Using the spin of an open shell in a 2-RDM bound: the out-of-plane π and unpaired electrons of the radical O=C1[C]=CO1 with its C2–C3 bond stretched to 2.10 Å

The radical C₃HO₂ (SMILES O=C1[C]=CO1, with its heavy atoms numbered from the left), with its C2–C3 bond stretched from 1.50 to 2.10 Å. Bond lengths in Å: O1–C2 1.16; C3–C4 1.33. We keep 7 electrons in 6 localized ROHF/6-31G orbitals of the doublet, and freeze the other 28. Filled in the mean field: 1 = π(O1–C2), 2 = p(O5), 3 = π(C3–C4). Half filled: 4 = sp(C3). Empty: 5 = π*(C3–C4), 6 = π*(O1–C2).

H = Σ h_pq E_pq + ½ Σ (pq|rs)(E_pq E_rs − δ_qr E_ps), where E_pq = a_p†a_q + b_p†b_q, and a and b annihilate up and down electrons. Our bounds are for this finite model, defined by these rounded integrals, with h_pq = h_qp, (pq|rs) = (qp|rs) = (rs|pq) and all others zero. Repulsion integrals under 3 were replaced by their mean field. All energies are in millihartree.
h11 = −2361, h22 = −2705, h33 = −2155, h44 = −2112, h55 = −1871, h66 = −2111, h12 = −80, h13 = −8, h15 = −3, h16 = 101, h23 = −81, h25 = −38, h26 = −58, h35 = 16, h36 = 2, h56 = 21
(11|11) = 625, (11|22) = 268, (11|33) = 178, (11|44) = 213, (11|55) = 181, (11|66) = 513, (22|22) = 719, (22|33) = 275, (22|44) = 266, (22|55) = 273, (22|66) = 387, (33|33) = 463, (33|44) = 368, (33|55) = 465, (33|66) = 220, (44|44) = 495, (44|55) = 414, (44|66) = 251, (55|55) = 502, (55|66) = 221, (66|66) = 551
(12|12) = 9, (16|16) = 145, (23|23) = 3, (24|24) = 4, (25|25) = 10, (26|26) = 65, (34|34) = 14, (35|35) = 141, (45|45) = 24, (46|46) = 5
(11|12) = −12, (11|13) = −3, (11|15) = −15, (11|16) = 111, (11|25) = 9, (11|26) = −66, (11|35) = 6, (11|36) = −4, (11|56) = −5, (22|16) = −66, (22|23) = 4, (22|25) = 57, (22|26) = 123, (22|35) = −43, (22|56) = 20, (33|12) = 4, (33|15) = 8, (33|16) = −31, (33|25) = −18, (33|26) = 16, (33|35) = −24, (33|36) = 6, (44|12) = 6, (44|13) = 3, (44|15) = 5, (44|16) = −28, (44|23) = −10, (44|25) = −15, (44|26) = 4, (44|35) = 89, (44|56) = 4, (55|12) = 4, (55|15) = 9, (55|16) = −30, (55|23) = −4, (55|25) = −22, (55|26) = 15, (55|35) = 18, (55|36) = 6, (66|12) = 16, (66|15) = −9, (66|16) = −22, (66|25) = 18, (66|26) = −48, (66|36) = −3
(12|16) = −32, (12|26) = −10, (13|35) = 4, (15|16) = −6, (16|25) = −3, (16|56) = −6, (23|35) = −14, (25|26) = 16, (25|35) = −8, (25|56) = 3, (26|35) = −16, (26|56) = 7, (34|45) = 16, (35|56) = 3

How cheaply can we narrow the window on the energy E of the lowest doublet, and how much comes from its spin alone? The variational 2-RDM (two-electron reduced density matrix) lower bound, or bootstrap, is a semidefinite program. Its unknowns are the one- and two-body moments (expectation values), and it minimizes ⟨H⟩ under conditions that the true state meets. The moments that it finds, the minimizer, need not be those of any state. They can be taken real, and averaged over spin rotations and the changes of orbitals' signs that leave H unchanged. For an open shell, averaging over rotations makes the program smaller but the bound weaker. We start with the sum rules ⟨N⟩ = 7, ⟨E_pq N⟩ = 7⟨E_pq⟩ and ⟨S²⟩ = ¾, and with ⟨O†O⟩ ≥ 0 for every O that removes two electrons (the P condition), adds two (Q) or moves one (G). Our plan from the start is to take the state with Sz = S in place of the average over rotations. In the first step we compare that with some cheap conditions, and then we set a target for the gap. At each later step we try further conditions, going on to larger ones, up to a limit, if none gains much. We shortlist them by their results, and from that list keep the cheapest that meets the target, or else the cheapest that gains at least nine tenths as much as the best.

For orbital 1, say, α1 = a1†a1, β1 = b1†b1, α1′ = 1 − α1, n1 = E11, m1 = 2 − n1, q1 = n1 − 1, S1 is its spin, and z1, s1 and d1 project on zero, single and double occupation. A configuration lists the number of electrons in each orbital. The upper bound comes from a trial state, here the lowest doublet eigenvector, at −10268.504. Its main configurations, with their weights rounded down, are 222100 92.0%, 220120 4.0%, 022102 1.9%, 221110 1.0%, 122101 0.19%, 202102 0.17%. Numbers are computed in floating point unless they are called proved. Proved bounds are rounded outwards. Unproved energies and gains can be off by 1 in their last digit, as we round them so that they add up. Working uses the printed numbers, an expectation value given without working uses the unrounded moments, and a 0 may be a small number rounded.

Step 1. P, Q and G give −10272.215, which leaves a gap of 3.711. We show a few of the moments, rounded, in units of 10⁻⁴. We mostly pick ones that differ a lot from the trial state's, or that a test below depends on.
moment | meaning | trial state | minimizer
q4 | excess electrons in sp(C3) | 0 | 84
q4n5 | excess electrons in sp(C3) times electrons in π*(C3–C4) | 0 | −132
S1·S4 | spin correlation of π(O1–C2) and sp(C3) | 0 | −129
S4·S5 | spin correlation of sp(C3) and π*(C3–C4) | −26 | 71
S4·S6 | spin correlation of sp(C3) and π*(O1–C2) | −1 | 43
S5·S6 | spin correlation of π*(C3–C4) and π*(O1–C2) | −5 | −4
E53² | a pair from π(C3–C4) to π*(C3–C4) | −3965 | −4159
Against the trial state, the minimizer changes the terms of H that move no electrons by +6.25. Among the others, it saves most on moving a pair from π(C3–C4) to π*(C3–C4) (−2.72), then an electron from π(C3–C4) to π*(C3–C4) (−2.34), then two electrons from p(O5) and π(C3–C4) to π*(C3–C4) and π*(O1–C2) (−1.23).

In this step we search separately for inequalities that involve the total spin, and reserve up to two numbered tests for them, even if other kinds of test promise more. To find the other numbered tests, we scan thousands of simple inequalities and equations at the minimizer, and pick a few that it breaks, favouring short ones with a large estimated gain.

(1) While π*(C3–C4) holds one electron, the other orbitals have spin 0 or 1, to make ½ in all. Then S5·S = ½(S² + S5² − (S − S5)²) is ¾ or −¼. So S5·S ≤ ¾ s5.
⟨S5·S⟩ = ⟨¾ s5 + S1·S5 + S2·S5 + S3·S5 + S4·S5 + S5·S6⟩ = ¾(23) + (−1) + (−2) + 2 + 71 + (−4) ≈ 83
⟨¾ s5 − S5·S⟩ = ¾(23) − 83 ≈ −66, which is impossible. The trial state gives 15.8.

(2) Let T = S5 + S6, the spin of π*(C3–C4) and π*(O1–C2), and R = S − T. They must couple to spin ½, so T·S = ½(S² + T² − R²) is 0 if T² = 0, and otherwise has these ranges: T² = ¾, −¼ to ¾; T² = 2, −½ to 1. So T² − T·S ≥ 0.
⟨T·R⟩ = ⟨S1·S5 + S2·S5 + S3·S5 + S4·S5 + S1·S6 + S2·S6 + S3·S6 + S4·S6⟩ = −1 + (−2) + 2 + 71 + (−16) + (−3) + 0 + 43 = 94
With T·S = T² + T·R, ⟨T² − T·S⟩ = ⟨−T·R⟩ = −94, which is impossible. The trial state gives 31. Mixing in 94/125 ≈ 75% of the trial state would repair it, so alone it can close at most that much of the gap.

(3) An odd number of electrons in p(O5) and π*(C3–C4) leaves a net spin. With Y = m2 − 2 q4 − n5 + 1 and T = S2 + S5, Y + 2Tz is odd, so its square is at least 1, and averaging over rotations gives 3Y² + 4T² ≥ 3.
⟨Y²⟩ = ⟨5 + 3 m2 − 4 q4 − n5 + 2 z2 − 4 s4 + 2 d5 − 4 m2q4 − 2 m2n5 + 4 q4n5⟩ = 50000 + 3(128) − 4(84) − 1060 + 2(37) − 4(9913) + 2(518) − 4(70) − 2(111) + 4(−132) = 9416
⟨T²⟩ = ⟨¾ s2 + ¾ s5 + 2 S2·S5⟩ = ¾(54) + ¾(23) + 2(−2) ≈ 54
⟨3Y² + 4T² − 3⟩ = 3(9416) + 4(54) − 30000 = −1536, which is impossible. The trial state gives 519. So alone it can close at most 1536/2055 ≈ 75% of the gap.

Erdahl's T1 condition is ⟨O†O + OO†⟩ ≥ 0 for any sum O of products of three annihilators. The three-body terms cancel. T2 is like T1, but for products of a creator followed by two annihilators. Braces limit O to some orbitals. Three sets in braces give the orbitals for each of O's three factors. Doublet or quartet limits O to that spin.
A condition's cost is its number of Lagrange multipliers: one for an equation or inequality, and r(r + 1)/2 for each spin block with r rows, which makes 2034 for P, Q and G. Its least eigenvalue is that of its matrix at the current minimizer, in the moments' units, with a row for each distinct product of operators. Its gain is the rise in the bound when we add it and solve again.
Instead of averaging over rotations, we can take the member |ψ⟩ of the multiplet with Sz = S. Its up and down moments are then separate unknowns, the sum rules say that N↑ − 4, N↓ − 3 and S₊ = Σ a_p†b_p annihilate it, and each block has one change in Sz instead of one spin.
To search for good orbitals for a type of condition, we estimate the gains of many choices, solve with up to three of the most promising, and list the best. Other candidates may just take the orbitals of a numbered test. In all we solve with 16 conditions, and list 9.
condition | cost | least eigenvalue | gain
(2) alone | 1 | – | 0.052
(3) alone | 1 | – | 0.132
(1) for every choice of orbitals | 6 | – | 0.152
(2) for every choice of orbitals | 15 | – | 0.080
doublet T2 on {3,5,6}†{3,4}{4,5} | 231 | −250 | 1.659
T2 on {3,5,6}†{3,4}{4,5} | 276 | −250 | 2.193
T2 on {3,4,5} | 423 | −264 | 2.081
T1 on {2,3,4,5,6} | 875 | −230 | 2.577
P, Q and G for Sz = S | 5772 | – | 2.994
Taking Sz = S gains most in this table, but we put a low cap on the others' cost. Adding all of T1 instead would gain 3.118 at a cost of 2695. As planned, we take Sz = S from now on, and the gap falls to 0.717. We set a target of 0.15.

Step 2.
moment | meaning | trial state | minimizer
m3n6 | holes in π(C3–C4) times electrons in π*(O1–C2) | 59 | 364
q4n6 | excess electrons in sp(C3) times electrons in π*(O1–C2) | 0 | 58
α4 − β4 | spin density of sp(C3) | 9862 | 9840
α6 − β6 | spin density of π*(O1–C2) | 0 | 10
E62² | a pair from p(O5) to π*(O1–C2) | −836 | −905

The negative eigenvalues of the whole T1 matrix, over spin orbitals, add up to −317 in those units, with most weight on products of the orbitals 356 (15%), 126 (13%), 144 (12%) and 136 (8%). Those of T2 add up to −1805, led by 6†16 (6%), 5†35 (5%), 1†26 (4%) and 3†35 (4%).

(4) In a doublet, the spins of sp(C3) and π*(C3–C4) are correlated equally along every axis, since S4·S5 − 3 S4z S5z has spin 2, which can't couple ½ to ½.
⟨S4·S5 − 3 S4z S5z⟩ = ⟨−½ α4α5 + ½ β4α5 + ½ α4β5 − a4†b5†b4a5 − ½ β4β5⟩ = −½(482) + ½(72) + ½(439) − 19 − ½(4) = −6.5, which is impossible.

(5) X = α4 + β4 − β6 takes integer values, so X(X − 1) ≥ 0.
⟨½X(X − 1)⟩ = ⟨β6 + α4β4 − α4β6 − β4β6⟩ = 248 + 9 − 242 − 36 = −21, which is impossible. The trial state gives 0.

T2′ extends T2 by letting each of its two squares add its own single annihilators, on any of the same orbitals, to O. We can ask that a few orbitals have a positive reduced density matrix, with only the electron numbers and spins that the other orbitals can complete. Its higher moments are new unknowns, shared with any other condition on those orbitals. Spin-resolved P, Q and G count only the part of O|ψ⟩ whose spin equals its Sz = M ≥ 0. With O′ = [S₊, O] and O″ = [S₊, O′], its squared norm is ⟨O†O⟩ − ⟨O′†O′⟩/(2M + 2) + ⟨O″†O″⟩/(2(2M + 2)(2M + 3)). The quadrupole sum rules say that all two-body operators of spin 2 have zero expectation in a doublet.
We solve with 15 conditions, and list 10.
condition | cost | least eigenvalue | gain
(5) for every choice of orbitals | 30 | – | 0.011
quadrupole sum rules | 120 | – | 0.056
density matrix of {1,2,6} | 218 | – | 0.225
T2′ on {1,5}†{1,6}{1,6} | 278 | −10 | 0.013
T1 on {1,6}{1,2,5}{2,5,6} | 526 | −12 | 0.207
T1 on {1,2,3,6} | 620 | −12 | 0.235
spin-resolved Q | 786 | −2.0 | 0.022
spin-resolved P | 786 | −1.5 | 0.007
T2 on {1,5,6}†{1,5}{1,6} | 1020 | −24 | 0.038
spin-resolved G | 3294 | −21 | 0.079
We keep the density matrix of {1,2,6}, and the gap falls to 0.492.

Step 3.
moment | meaning | trial state | minimizer
m3n6 | holes in π(C3–C4) times electrons in π*(O1–C2) | 59 | 234
n5n6 | electrons in π*(C3–C4) times electrons in π*(O1–C2) | 61 | 226
α4 − β4 | spin density of sp(C3) | 9862 | 9851
α6 − β6 | spin density of π*(O1–C2) | 0 | 6
E62² | a pair from p(O5) to π*(O1–C2) | −836 | −871

The negative eigenvalues of T1 add up to −187, led by 356 (14%), 144 (11%), 235 (11%) and 126 (11%). Those of T2 add up to −1091, led by 5†35 (5%), 6†56 (4%), 3†35 (4%) and 6†16 (4%).

(6) In a doublet, the spins of p(O5) and sp(C3) are correlated equally along every axis, since S2·S4 − 3 S2z S4z has spin 2, which can't couple ½ to ½.
⟨S2·S4 − 3 S2z S4z⟩ = ⟨½ α2′α4 − ½ β2′α4 − ½ α2′β4 − a2†b4†b2a4 + ½ β2′β4⟩ = ½(26) − ½(34) − ½(9) − 2 + ½(4) = −8.5, which is impossible.

We solve with 18 conditions, and list 12.
condition | cost | least eigenvalue | gain
quadrupole sum rules | 120 | – | 0.043
density matrix of {1,5,6} | 218 | – | 0.034
T2 on {1,2,3,6}†{4}{1,4} | 292 | −9.9 | 0.013
T1 on {1,2,5,6} | 620 | −3.8 | 0.046
T2′ on {1,6}†{1,6}{5,6} | 744 | −9.4 | 0.011
spin-resolved Q | 786 | −3.6 | 0.016
spin-resolved P | 786 | −1.3 | 0.004
T1 on {4,5}{2,3,6}{3,4,5} | 926 | −9.2 | 0.065
T1 on {2,3,4}{2,3,5,6}{2,3,5,6} | 2090 | −12 | 0.129
T2′ on {1,6}†{1,3,6}{1,5,6} | 2508 | −14 | 0.018
T1 on {1,2,3,5,6} | 2660 | −15 | 0.272
spin-resolved G | 3294 | −22 | 0.065
We keep T1 on {1,2,3,5,6}, and the gap falls to 0.220.

Step 4. The unit is now 10⁻⁵.
moment | meaning | trial state | minimizer
m1q4 | holes in π(O1–C2) times excess electrons in sp(C3) | 0 | −53
n5n6 | electrons in π*(C3–C4) times electrons in π*(O1–C2) | 607 | 1716
α4 − β4 | spin density of sp(C3) | 98617 | 98539
α5 − β5 | spin density of π*(C3–C4) | 1020 | 1049
E62E53 | electrons from p(O5) to π*(O1–C2) and from π(C3–C4) to π*(C3–C4) | 4183 | 4683
Against the trial state, the minimizer changes the terms of H that move no electrons by +0.576. Among the others, it saves most on moving two electrons from p(O5) and π(C3–C4) to π*(C3–C4) and π*(O1–C2) (−0.160), then a pair from p(O5) to π*(O1–C2) (−0.120), then an electron from p(O5) to π(C3–C4) (−0.104).

The negative eigenvalues of T1 add up to −276, led by 446 (14%), 156 (11%), 345 (11%) and 344 (11%). Those of T2 add up to −2765, led by 5†35 (6%), 6†56 (4%), 1†14 (4%) and 1†15 (4%).

(7) An orbital that is empty or doubly occupied acts as a spin ½ (Anderson's pseudospin), which adding a pair flips. W = ¼[(n1 − 1)(n4 − 1) + (E14² + E41²)] is a product of the pseudospins of π(O1–C2) and sp(C3). It is ¼ or −¾ if neither is singly occupied, and otherwise 0. So W ≤ ¼(1 − s4).
⟨¼(1 − s4) − W⟩ = ⟨½ − ¼ α1′ − ¼ β1′ − ½ α4 − ½ β4 + ¼ α1′α4 + ¼ β1′α4 + ¼ α1′β4 + ¼ β1′β4 + ½ α4β4 − a4†b4†b1a1⟩ = 50000 − ¼(2251) − ¼(2244) − ½(99284) − ½(745) + ¼(2186) + ¼(2133) + ¼(38) + ¼(86) + ½(31) − 3 = −15, which is impossible. The trial state gives 0.

We solve with 22 conditions, and list 12. From a long list like this one we also drop some at random, but never the best of all.
condition | cost | least eigenvalue | gain
(7) alone | 1 | – | 0.003
T2 on {1,3}†{4}{4} | 6 | −27 | 0.003
(7) for every choice of orbitals | 30 | – | 0.003
quadrupole sum rules | 120 | – | 0.020
spin-resolved P | 786 | −6.7 | 0.002
spin-resolved Q | 786 | −5.2 | 0.006
T1 on {2,3,4}{2,3,5,6}{2,3,5,6} | 2090 | −20 | 0.011
spin-resolved G | 3294 | −78 | 0.016
T2′ on {2,3,6}†{2,3,5,6}{2,3,5,6} | 5892 | −46 | 0.040
T2 on {1,2,5,6}†{1,5,6}{1,2,3,5} | 14904 | −38 | 0.041
T2 on {1,2,3,5,6}†{2,3,5,6}{1,2,3,5,6} | 31620 | −71 | 0.164
T2′ on {1,2,3,5,6}†{1,2,5,6}{2,3,5,6} | 33350 | −105 | 0.196
The last addition has cut the gain of T1 on {2,3,4}{2,3,5,6}{2,3,5,6} from 0.129 to 0.011. We keep T2 on {1,2,3,5,6}†{2,3,5,6}{1,2,3,5,6}, and the gap falls to 0.056.

That meets the target. All three spin-resolved conditions and the quadrupole sum rules, in place of our additions, would leave 0.579. Leaving out each addition in turn would lose 0.000, 0.021 and 0.164. So T1 on {1,2,3,5,6}, the costliest that the target can spare, could now be dropped, which would save 2660 and leave a gap of 0.077. For comparison, P, Q and G for Sz = S would leave 0.204 with all of T1 at a cost of 8610, or 0.004 with all of T2′ at a cost of 109632.

For the conditions that we kept, the Lagrange multipliers write H as a constant plus terms with nonnegative expectation values (a sum-of-squares certificate, too long to print). Rounding them and the trial state, checking in exact arithmetic and rounding the result outwards proves −10268.561 ≤ E ≤ −10268.503.
Evaluating the certificate in the trial state shows where the remaining gap is, rounded so as to add up: 0.003 in P, 0.004 in Q, 0.020 in G, 0.006 in T1 on {1,2,3,5,6} and 0.023 in T2 on {1,2,3,5,6}†{2,3,5,6}{1,2,3,5,6}. The other condition has under 0.001.